A two-dimensional donor with Rashba and Dresselhaus couplings, in a Zeeman field

In effective atomic units, H = ½p² + 2.5σ_xp_y − ½σ_yp_x − ½σ_z − 1/r, with Pauli matrices σ. The Rashba and Dresselhaus constants are 1.5 and 1, with x along [110]. Enclose E, the second level with J_z = L_z + σ_z/2 ≡ 1/2 mod 2, in the 2D continuum.

Bounds, including intermediate ones, are rounded outwards (lower ones down, upper ones up). Gaps and percentages come from the printed numbers.

Without the attraction, H₀ has the lowest band ½p² − √((2.5p_y)² + (½p_x)² + 0.5²). At its minimum the spin makes an angle with the field whose cosine is 0.08, and the energy is E₀ = −2.5²/2 − 0.5²/12.5 = −3.145.

Giving 0.105p² to the attraction puts its second level in this sector, n = 3/2, at −(2/9)/0.21. Then the band of H₀ − 0.105p² starts at −2.5²/1.58 − 0.79·0.5²/12.5 ≥ −3.9715. Together, E ≥ −5.0298.

To prove E ≥ ε, show that H − ε has at most one negative eigenvalue. For a share t of the kinetic energy, write H − ε = [t(p² + λ²)/2 − 1/r] + W. The bracket is diagonal in the Sturmians, which are Coulomb functions with the common exponent λ and ⟨1/r⟩ = 1. Its entries are tλn − 1, with n = radial nodes + |m| + ½, so only the first few are negative. If W ≥ 0, then W ≥ WP(PWP)⁻¹PW for any projector P (Aronszajn), and with P on a few Sturmians that leaves a finite matrix.

Now P takes all Sturmians with n ≤ N. The upper bound is Rayleigh–Ritz's in the same shells, with its own λ, and both are checked in interval arithmetic.
N | functions | λ | t | lower | upper | gap/binding | seconds, given λ
3/2 | 4 | 2.9 | 0.16 | −4.5 | −0.7 | 16 | 0.01
5/2 | 9 | 2.9 | 0.12 | −4.08 | −1.6 | 10 | 0.01
9/2 | 25 | 2.9 | 0.079 | −3.78 | −2.71 | 4.5 | 0.01
13/2 | 49 | 2.5 | 0.07 | −3.61 | −3.09 | 2.2 | 0.01
19/2 | 100 | 2.5 | 0.052 | −3.50 | −3.289 | 0.88 | 0.02
27/2 | 196 | 2.5 | 0.042 | −3.415 | −3.361 | 0.23 | 0.05
39/2 | 400 | 2.5 | 0.038 | −3.3887 | −3.3827 | 0.025 | 0.2
49/2 | 625 | 2.5 | 0.037 | −3.38577 | −3.38500 | 0.0032 | 0.5
The binding energy obeys 0.24000 ≤ E₀ − E ≤ 0.24077, and relative gaps use its lower end. The earlier lower bound falls short of the best upper one by 685% (shared kinetic energy).

Keeping only the lowest angular momenta, at N = 27/2 and the same λ, with t searched afresh:
max abs(m) | its weight in ψ at N = 49/2 (uncertified) | lower | upper
0 | 0.0645 | −5.2 | −0.7
1 | 0.0827 | −4.4 | −2.0
2 | 0.1031 | −4.09 | −2.78
3 | 0.1076 | −3.88 | −3.07
4 | 0.1288 | −3.75 | −3.20

The best Ritz function's moments (uncertified) are ⟨1/r⟩ ≈ 0.497, ⟨r⟩ ≈ 3.00, ⟨σ_xp_y⟩ ≈ −2.46, ⟨σ_yp_x⟩ ≈ 0.0378 and ⟨σ_z⟩ ≈ 0.0966.

Other levels, bounded the same way:
sector | level | lower | upper | level − E ≥ | ≤
J_z ≡ −1/2 mod 2 | 1 | −5.05945 | −5.05940 | −1.67445 | −1.67363
J_z ≡ 1/2 mod 2 | 1 | −5.30566 | −5.30563 | −1.92066 | −1.91986

Varying a factor on the coupling:
factor | E₀ | binding at least | at most
0.3 | −145/288 | 0.31390 | 0.31391
0.7 | −2465/1568 | 0.25625 | 0.25634
1 | −3.145 | 0.24000 | 0.24077